First hole band in a continuum model of twisted bilayer MoTe₂ at 1.5°, with a 2 meV bias

Take a moiré period of 13.4 nm and a mass of 0.6 mₑ, rounded so that a wave p = (h, j), in reciprocal vectors 60° apart, costs 19|p|² = 19(h² + hj + j²) meV. Summing over g = (1, 0), (−1, 1), (0, −1), and with illustrative couplings, one valley's holes see −42 Σ cos(g·r + 128°) + 1 in layer 1 and −42 Σ cos(g·r − 128°) − 1 in layer 2. Tunnelling out of layer 2 multiplies by −13 Σ exp(iq·r), over q = (−1/3, −1/3), (2/3, −1/3), (−1/3, 2/3). Bloch vector k has p = k + G + K in layer 1 and k + G − K in layer 2, with K = (1/3, 1/3). G is any reciprocal vector. With bands E₁(k) ≤ E₂(k) ≤ …, bound the first one's width W and the gap Δ = min E₂ − max E₁, and test whether the band is topological.

Bounds not marked as approximate are rounded outwards (lower ones down, upper ones up), scaled squared distances up and margins down. Percentages and bounds on W and Δ come from the printed numbers.

The potential is at least −125.8 and the tunnelling at most 39 in norm, so H ≥ 19|p|² − 164.8. Using that on the waves beyond a cutoff, in the Schur complement, gives a lower matrix to set against Ritz's. At Γ and ±K, combine each wave with its turns by 120°, which takes (1, 0) to (−1, 1), and by 240°, weighted by 1, ωᵐ and ω²ᵐ, with ω = exp(2πi/3). H conserves this rotation index m, and the waves with |p|² ≤ 1/3 give these small matrices:

k | m | layer: diagonal entry | size of coupling | lowest level ≤ | with more waves
Γ | 0 | 1: 19/3 + 1 − 42 cos 128° ≈ 33.1911; 2: 19/3 − 1 − 42 cos 128° ≈ 31.1911 | 26 | 6.1719 | [−38.2039, −38.2038]
Γ | 1 | 1: 19/3 + 1 − 42 cos 248° ≈ 23.06681; 2: 19/3 − 1 − 42 cos 248° ≈ 21.06681 | 13 | 9.0285 | [−40.7668, −40.7667]
Γ | 2 | 1: 19/3 + 1 − 42 cos 8° ≈ −34.2579; 2: 19/3 − 1 − 42 cos 8° ≈ −36.2579 | 13 | −48.2963 | [−80.3261, −80.3260]
K | 0 | 1: 19/3 + 1 − 42 cos 128° ≈ 33.1911; 2: −1 | 13√3 | −12.1755 | [−80.2687, −80.2686]
K | 1 | 1: 19/3 + 1 − 42 cos 8° ≈ −34.2579 | – | −34.2579 | [−78.2824, −78.2823]
K | 2 | 1: 19/3 + 1 − 42 cos 248° ≈ 23.06681 | – | 23.0669 | [−39.9324, −39.9323]
−K | 0 | 1: 1; 2: 19/3 − 1 − 42 cos 128° ≈ 31.1911 | 13√3 | −11.0130 | [−78.2907, −78.2906]
−K | 1 | 2: 19/3 − 1 − 42 cos 8° ≈ −36.2579 | – | −36.2579 | [−80.2615, −80.2614]
−K | 2 | 2: 19/3 − 1 − 42 cos 248° ≈ 21.06681 | – | 21.0669 | [−39.6573, −39.6572]

In the whole zone |k| ≤ 1/√3, and one lower matrix serves for all levels below −77 if the omitted waves lie higher:

waves | omitted waves at least | upper − lower for E₁ and E₂ at the corners
24 | 19(√(13/3) − 1/√3)² − 164.8 ≈ −122 | no bound
42 | 19(√(19/3) − 1/√3)² − 164.8 ≈ −93 | no bound
72 | 19(√(31/3) − 1/√3)² − 164.8 ≈ −33 | up to about 1.4
108 | 19(√(49/3) − 1/√3)² − 164.8 ≈ 63 | up to about 0.028
180 | 19(√(76/3) − 1/√3)² − 164.8 ≈ 212 | up to about 0.00010

The rotations and a mirror with complex conjugation leave 1/6 of the zone, a triangle with corners Γ = (0, 0), K′ = (2/3, −1/3) and K = (1/3, 1/3) (K′ is equivalent to −K). Cut it into cells, and let μ ≤ E₁ be the lower matrix's least eigenvalue. For any point c, μ − 19|k − c|² is concave in k, so its least value at the corners bounds the whole cell. With rounded entries, four triangles give E₁ ≥ −81.5044:

corners | μ there | c | 19 × squared distance to c | least difference
Γ, (1/3, −1/6), (1/6, 1/6) | −80.3261, −80.2917, −80.2940 | (0.16, 0) | 0.4864, 0.5498, 0.5498 | −80.8438
(1/6, 1/6), (1/3, −1/6), K | −80.2940, −80.2917, −80.2687 | (0.33, 0.08) | 0.3807, 1.1407, 1.2357 | −81.5044
(1/3, −1/6), (1/2, 0), K | −80.2917, −80.2722, −80.2687 | (0.33, 0.08) | 1.1407, 0.4123, 1.2357 | −81.5044
(1/3, −1/6), K′, (1/2, 0) | −80.2917, −80.2615, −80.2722 | (0.5, −0.17) | 0.5175, 0.5175, 0.5491 | −80.8213

From above, freeze each cell's lowest state at its centre. Its energy is convex in k, so the corners prove E₁ ≤ −79.0240:

corners | frozen state's energy there
Γ, (1/3, −1/6), (1/6, 1/6) | −79.8091, −79.7723, −79.7737
(1/6, 1/6), (1/3, −1/6), K | −80.1185, −79.0730, −79.0240
(1/3, −1/6), (1/2, 0), K | −79.0591, −80.0932, −79.0372
(1/3, −1/6), K′, (1/2, 0) | −79.7553, −79.7270, −79.7433

E₂ is bounded from below like E₁, after adding to the lower matrix a large multiple of the projector on the centre's lowest state, which has rank one. Conversely, E₁ ≤ −80.32603 at Γ, E₁ ≥ −80.26146 at −K and E₂ ≤ −78.29060 at −K, so Δ ≤ 1.97086 and W ≥ 0.06457. The slack is the distance to that, as a share of it. Now bisect the worst cell repeatedly, each half keeping its parent's bound if that is better. Here the corner values and distances aren't rounded.

triangles, at most | min E₁ ≥ | max E₁ ≤ | min E₂ ≥ | W ≤ | slack | time
4 | −81.4677 | −79.0240 | −79.4655 | 2.4437 | 3685% | 1.3 s
16 | −80.6019 | −79.9563 | −78.5785 | 0.6456 | 900% | 4.0 s
64 | −80.3727 | −80.1870 | −78.3475 | 0.1857 | 188% | 15 s
256 | −80.3263 | −80.2540 | −78.2931 | 0.0723 | 12% | 63 s
1024 | −80.32605 | −80.26139 | −78.29065 | 0.06466 | 0.14% | 260 s

So 0.06457 ≤ W ≤ 0.06466 and 1.97074 ≤ Δ ≤ 1.97086 meV. The band is isolated, with Δ/W ≥ 30, and has m = 2, 0 and 1 at Γ, K and −K. Up to sign, their sum is the Chern number modulo 3, so that is a multiple of 3, perhaps zero.

As the tunnelling varies from its 13 meV, these are the lowest state's m and the least margin by which it lies below the next:

tunnelling | Γ | K | −K
2 | 2, by 2.0 | 0, by 2.0 | 1, by 1.9
5 | 2, by 2.0 | 0, by 1.9 | 1, by 1.9
12 | 2, by 2.1 | 0, by 1.9 | 1, by 1.9
30 | 2, by 2.8 | 0, by 1.9 | 1, by 1.8